Exactly solvable pieces for the mixed-spin (1/2, 1) Heisenberg model on a 2/5-depleted square lattice, J = (1, 1, 1, 1)

Spins 1/2 (A, B and C sites) and 1 (D sites) sit on an infinite square lattice with 2/5 of its sites removed. Its 2D cell has six sites (A1, A2, B, C1, C2, D), and C2(0,−1) is C2 shifted by (0,−1) cells. Each cell's seven bonds form four symmetry classes:
class 1, J₁ = 1: A1–B, A2–B (making three-site paths)
class 2, J₂ = 1: C1–C2(0,−1) (making dimers)
class 3, J₃ = 1: A1–C1, A2–C2 (making dimers)
class 4, J₄ = 1: A1–D(−1,0), A2–D (making three-site paths)
H = Σ J Sᵢ·Sⱼ counts each bond once, with ħ = 1. Bound the ground-state energy per site, e.

Decimal bounds are rounded outwards (lower ones down, upper ones up). Gaps and percentages come from the printed numbers.

Let cₖ be the mean of ⟨S·S⟩ over class k. The classes have 1/3, 1/6, 1/3 and 1/3 bonds per site, so e = (1/3)c₁ + (1/6)c₂ + (1/3)c₃ + (1/3)c₄. An operator inequality on a small piece, averaged over its symmetry copies, constrains c₁, c₂, c₃ and c₄ in any state. Minimizing e under such constraints gives a lower bound. A piece's sites are numbered as listed, and a sum of spins shares its letter with its quantum number.

Single bonds allow −3/4 ≤ c₁, c₂, c₃ ≤ 1/4 for spins 1/2 and 1/2 and −1 ≤ c₄ ≤ 1/2 for spins 1/2 and 1, so e ≥ −23/24, with the optimum c = (−3/4, −3/4, −3/4, −1).

Stars.
(a) On the two-arm star {A1, B, D(−1,0)}, K = S₂+S₃ and T = S₁+K give S₁·K = (1/2)T(T+1) − (1/2)K(K+1) − 3/8, with minimum −5/4 at (K, T) = (3/2, 1) (next −3/4 at (1/2, 0), then 1/4 at (1/2, 1)). Its bonds 1–2 (class 1) and 1–3 (class 4) give c₁ + c₄ ≥ −5/4, which the last optimum's −7/4 violates.
(b) On the two-arm star {C1, A1, C2(0,−1)}, K = S₂+S₃ and T = S₁+K give S₁·K = (1/2)T(T+1) − (1/2)K(K+1) − 3/8, with minimum −1 at (K, T) = (1, 1/2) (next 0 at (0, 1/2), then 1/2 at (1, 3/2)). Its bonds 1–3 (class 2) and 1–2 (class 3) give c₂ + c₃ ≥ −1, which the last optimum's −3/2 violates.
(c) On the three-arm star {A1, B, C1, D(−1,0)}, K = S₂+S₃+S₄ and T = S₁+K give S₁·K = (1/2)T(T+1) − (1/2)K(K+1) − 3/8, with minimum −3/2 at (K, T) = (2, 3/2) (next −1 at (1, 1/2), then 0 at (0, 1/2)). Its bonds 1–2 (class 1), 1–3 (class 3) and 1–4 (class 4) give c₁ + c₃ + c₄ ≥ −3/2, which the last optimum's −5/2 violates.
By (a), (b) and (c), e = (1/6)(c₁ + c₄) + (1/6)(c₂ + c₃) + (1/6)(c₁ + c₃ + c₄) ≥ −5/24 − 1/6 − 1/4 = −5/8, now at c = (−1/4, −3/4, −1/4, −1).

Trial states give upper bounds.
Put B, C1, C2 and D down and A1 and A2 up, reversing with each step along the second axis. Then 2 of 2, 1 of 1, 2 of 2 and 2 of 2 bonds are antiparallel, so c = (−1/4, −1/4, −1/4, −1/2) and e ≤ −3/8 = −0.375.
On each antiparallel bond, with i up and j down, now apply exp(−2iθ SˣᵢSʸⱼ), and write s = sin θ, u = cos θ. These gates commute, and a partner of spin S shortens a site's mean spin by u^(2S). Summing 2S over a site's partners gives m = 4 (A1, A2) and 2 (B, C1, C2, D). With g = uᵐ⁻¹, a gated bond's ⟨S·S⟩ is multiplied by gᵢgⱼ + s(gᵢ + gⱼ):
  c₁ = −(1/4)u⁴ − (1/4)su − (1/4)su³
  c₂ = −(1/4)u² − (1/2)su
  c₃ = −(1/4)u⁴ − (1/4)su − (1/4)su³
  c₄ = −(1/2)u⁴ − (1/2)su − (1/2)su³
At s = 0.37, c ≈ (−0.3463, −0.3876, −0.3463, −0.6927) and e ≤ −0.5263.
Or isolate the two-arm star {D(−1,0), A1, A2(−1,0)} and the bond {C1, C2(0,−1)}, repeated in every cell, and leave the other spin unpolarized. Rotation-averaged ground states make all other bonds vanish. On {D(−1,0), A1, A2(−1,0)}, K = S₂+S₃ and T = S₁+K give S₁·K = (1/2)T(T+1) − (1/2)K(K+1) − 1, with minimum −2 at (K, T) = (1, 0). So e ≤ (−2 − 3/4)/6 = −11/24 < −0.4583.

Each row keeps the pieces above it, except in the last column. Gaps run from the exact fractions above to the −0.5263 of the gated state, relative to its magnitude.
pieces added | inequalities kept for these pieces (the strongest for each left side) | e ≥ | gap | e ≥ from these and single bonds
single bonds | 8 | −0.9584 | 82% | −0.9584
stars | 7 | −0.6250 | 19% | −0.6250
Of the inequalities kept in all rows together, four aren't printed above, as no bound in the table needs them.

So −0.6250 ≤ e ≤ −0.5263. The gated state leaves slack 0.2110 in (a), 0.2661 in (b) and 0.1147 in (c). Multiplied by 1/6, 1/6 and 1/6, that is 36%, 45% and 19% of the gap of 0.0987. With e ≤ −0.5263, the inequalities above force c₂ ≤ −0.157; c₃ ≤ 0.047; c₄ ≤ 0.047.

Varying J₃ alone needs no new inequality. The bound is then a broken line:
J₃ | optimal c | e ≥
0 to 3/2 | (−1/4, −3/4, −1/4, −1) | −13/24 − (1/12)J₃
3/2 to 2 | (−1/4, −1/4, −3/4, −1/2) | −7/24 − (1/4)J₃